Two electrons on a sphere around a magnetic monopole, between two solvable couplings

Two electrons on a sphere that is pierced evenly by four flux quanta have H = ½(π₁² + π₂²) + V, with V = 30/r along the chord r, for unit radius. For a radius of 30 bohr the energy is E/900 hartree. The π are kinetic momenta, every Landau level is kept, and there is no Zeeman term. E is the lowest level with total angular momentum 0, whose states are spatially symmetric.

Bounds are rounded outwards (lower ones down, upper ones up), and λ's fraction of the way between the solvable couplings is rounded down. Relative errors come from the printed numbers.

Write the state as f(r) times the free state in the lowest Landau level. On f, H = 2 + K + V, and means ⟨…⟩ have the weight r⁹ on [0, 2]. Here Krᵏ = ¼k(k + 10) rᵏ − k(k + 8) rᵏ⁻². With V = λ/r and ε = E − 2, f = Σcₖrᵏ needs k(k + 8)cₖ = λcₖ₋₁ + [¼(k − 2)(k + 8) − ε]cₖ₋₂, with c₀ = 1.

To end at degree 4 the series needs ε = 14, and then c₁ = (1/9)λ, c₂ = −7/10 + (1/180)λ², c₃ = −(13/220)λ + (1/5940)λ³, c₄ = 7/60 − (41/19008)λ² + (1/285120)λ⁴ and c₅ = (971/171600)λ − (7/158400)λ³ + (1/18532800)λ⁵. The largest zero of c₅, λ² = 819/2 + √(251289/4), λ ≈ 25.69326, gives the nodeless ground state f ≈ 1 + 2.855r + 2.967r² + 1.337r³ + 0.2212r⁴.

To end at degree 5 the series needs ε = 75/4, and then c₁ = (1/9)λ, c₂ = −15/16 + (1/180)λ², c₃ = −(391/4752)λ + (1/5940)λ³, c₄ = 255/1024 − (1819/570240)λ² + (1/285120)λ⁴, c₅ = (33439/2196480)λ − (2683/37065600)λ³ + (1/18532800)λ⁵ and c₆ = −1615/114688 + (1801439/4981616640)λ² − (943/889574400)λ⁴ + (1/1556755200)λ⁶. The largest zero of c₆, λ ≈ 34.55762, gives likewise f ≈ 1 + 3.840r + 5.697r² + 4.104r³ + 1.442r⁴ + 0.1982r⁵.

ε(λ) is concave, being a minimum of linear functions, and λ = 30 lies at least 0.48584 of the way from 25.69326 to 34.55762, so ε ≥ 14 + 0.48584 × 19/4 ≥ 16.3077. The two exact states, used as trial states, give the tangents 14 + 4.30674 × 0.537511 ≤ 16.3150 and 75/4 − 4.55762 × 0.534333 ≤ 16.3148, whose slopes are their means of 1/r.

At λ = 30 itself, take ε = 16.25, the best from a scan, and stop at degree 5, working with exact coefficients and rounding only for display:
f ≈ 1 + (10/3)r + 4.1875r² + (215/88)r³ + 0.63278r⁴ + 0.047735r⁵
(K + V − 16.25)f ≈ 0.008302r⁴ + 0.1193r⁵.
Both are positive, so Barta gives ε ≥ 16.25.
With 16.74 and degree 4:
f ≈ 1 + (10/3)r + 4.163r² + 2.3714r³ + 0.55066r⁴
(K + V − 16.74)f ≈ −0.05631r³ − 1.509r⁴.
Their signs differ everywhere, so the mean energy is lower and ε ≤ 16.74.

⟨Krᵏ⟩ = 0 and ⟨r⟩ = 20/11 give ⟨r²⟩ = 10/3, ⟨r³⟩ = 80/13, ⟨r⁴⟩ = 80/7, ⟨r⁵⟩ = 64/3, ⟨r⁶⟩ = 40, ⟨r⁷⟩ = 1280/17 and ⟨r⁸⟩ = 1280/9, and so on. So Barta's unrounded f has ⟨f²⟩ ≈ 2043.5, mean 16.25 + 0.061305467 and variance 7.610×10⁻⁵. The series ends at degree 6 with one change of sign at λ ≈ 28.91, where the second level is therefore at least 24, and it rises with λ, so Temple subtracts 7.610×10⁻⁵/(24 − 16.311305467).

Against the estimate ε ≈ 16.31129636 from 14 powers:
method | ε | relative error
chord | ≥ 16.3077 | 0.022%
series of degree 5 | ≥ 16.25 | 0.38%
Temple | ≥ 16.31129556 | 4.9×10⁻⁶%
better tangent | ≤ 16.3148 | 0.021%
series of degree 4 | ≤ 16.74 | 2.6%
mean of Barta's f | ≤ 16.3113055 | 5.6×10⁻⁵%
Hence 18.31129556 ≤ E ≤ 18.3113055.